Three proposed lower bounds for Bi⁴⁵⁺

In atomic units and in the continuum, 38 electrons around a fixed charge 83 have H = Σ (pᵢ²/2 − 83/rᵢ) + Σ 1/rᵢⱼ, with 703 pairs. E is the lowest energy.
Test these claims.
(a) The shells hold 2, 8, 18, 10. Drop the repulsion within each shell, and let the lower shells screen the nucleus: E ≥ −2·83²/2 − 8·81²/8 − 18·73²/18 − 10·55²/32.
(b) The shells hold 2, 8, 18, 10. Each electron is screened by those in lower shells and by half of the others in its own, so E ≥ −2·82.5²/2 − 8·77.5²/8 − 18·64.5²/18 − 10·50.5²/32.
(c) The repulsion is at least the Hartree energy, and so at least its tangent at a cloud with potential 38(1/r − 15/(e^(15r) − 1)), whose self-energy is below 38²·15/7. The screened levels sum to at least −16378, so E ≥ −16378 − 38²·15/7.

Final and intermediate bounds are rounded outwards (lower ones down, upper ones up) unless marked otherwise, with their coefficients rounded in the safe direction. The gap comes from the printed bounds.

1. A trial state. For this bound, take the filling 1s² 2p⁶ 2s² 3d¹⁰ 3s² 3p⁶ 4f¹⁰, which needn't be the atom's own. Average over determinants and drop exchange. By Newton's theorem each pair repels by at most ⟨1/r⟩ of its later member, so each subshell sees a point charge Z* and can be hydrogenic. Within a nodeless one there is a further factor 1 − C(4n, 2n)/16ⁿ, at most 5/8 for 1s, 0.73 for 2p, 0.78 for 3d and 0.81 for 4f. Some combination of hydrogenic 2p and 3p is orthogonal to the 2p already chosen, and serves as 3p with energy at most −Z*²/18; likewise for 2s and 3s.
1s²: Z* = 83 − 5/16 = 82.6875, energy −2·82.6875²/2 ≤ −6837
2p⁶: Z* = 83 − 2 − 2.5·0.73 = 79.175, energy −6·79.175²/8 ≤ −4701
2s²: Z* = 83 − 8 − 0.5 = 74.5, energy −2·74.5²/8 ≤ −1387
3d¹⁰: Z* = 83 − 10 − 4.5·0.78 = 69.49, energy −10·69.49²/18 ≤ −2682
3s²: Z* = 83 − 20 − 0.5 = 62.5, energy −2·62.5²/18 ≤ −434
3p⁶: Z* = 83 − 22 − 2.5 = 58.5, energy −6·58.5²/18 ≤ −1140
4f¹⁰: Z* = 83 − 28 − 4.5·0.81 = 51.355, energy −10·51.355²/32 ≤ −824
The sum gives E ≤ −18005.

2. A bound that holds. The bare shells give −(6889/2)·(2 + 8/4 + 18/9 + 10/16) ≥ −22820. Let v = δ/(e^(δr) − 1). Lowering the centrifugal 1/r² to v² + δv makes −83v solvable (Eckart), with levels −(83/n − nδ/2)²/2 for all ℓ < n. Once n²δ ≥ 166 a level counts as 0, which is higher. Their filled sum is at least
S = −(83 − δ/2)² − 4(83/2 − δ)² − 9(83/3 − 3δ/2)² = −20667 + 1162δ − 49δ²/2, if δ ≥ 83/8, which unbinds n = 4 and leaves 10 of the 38 at zero energy.
A cloud with potential Q(1/r − v) turns p²/2 − 83/r into Q/83 of the screened operator plus 1 − Q/83 of the bare one, and each is filled separately. The kernel (1 − e^(−μr))/r < 1/r is positive definite, and completing its square about a potential u(r)/r with u(0) = 0 gives Σ 1/rᵢⱼ ≥ Σ u(rᵢ)/rᵢ − ½∫(u′² + u″²/μ²)dr − 19μ. For u = Q(1 − rv) the integral term is Q²(δ + δ³/(5μ²))(15 − π²)/36, and (15 − π²)/36 < 1/7. The rows show the best Q from a scan of integers, and one other.
Q = 38, μ = 1.6δ: E ≥ (38/83)S − (45/83)·22820 − (1444/7 + 1444/(35·1.6²) + 38·1.6/2)δ ≥ −21835 + 279.1δ − 11.22δ², at least −20102 for δ = 12.
Q = 43, μ = 1.8δ: E ≥ (43/83)S − (40/83)·22820 − (1849/7 + 1849/(35·1.8²) + 38·1.8/2)δ ≥ −21705 + 287.3δ − 12.70δ², at least −20082 for δ = 11.

3. The claims.
(a) comes to about −19724, which the bounds here don't decide. The argument fails. A point charge at the nucleus can repel more than the electron that it stands for: 1/r₁₂ ≥ 1/r₂ fails whenever electron 1 is on the far side.
(b) comes to −17770 (rounded down), and is false: the trial state lies at least 235 below it. Newton's theorem makes that the most screening, not the least, so the number is an upper bound.
(c) comes to about −19472, which the bounds here don't decide. The argument fails. The Hartree energy counts 38²/2 pairs where there are 703, and knows nothing of exchange or correlation. Step 2 pays for that through μ.

Result: −20082 ≤ E ≤ −18005. The gap is 11.5% of the trial state's total binding, 18005.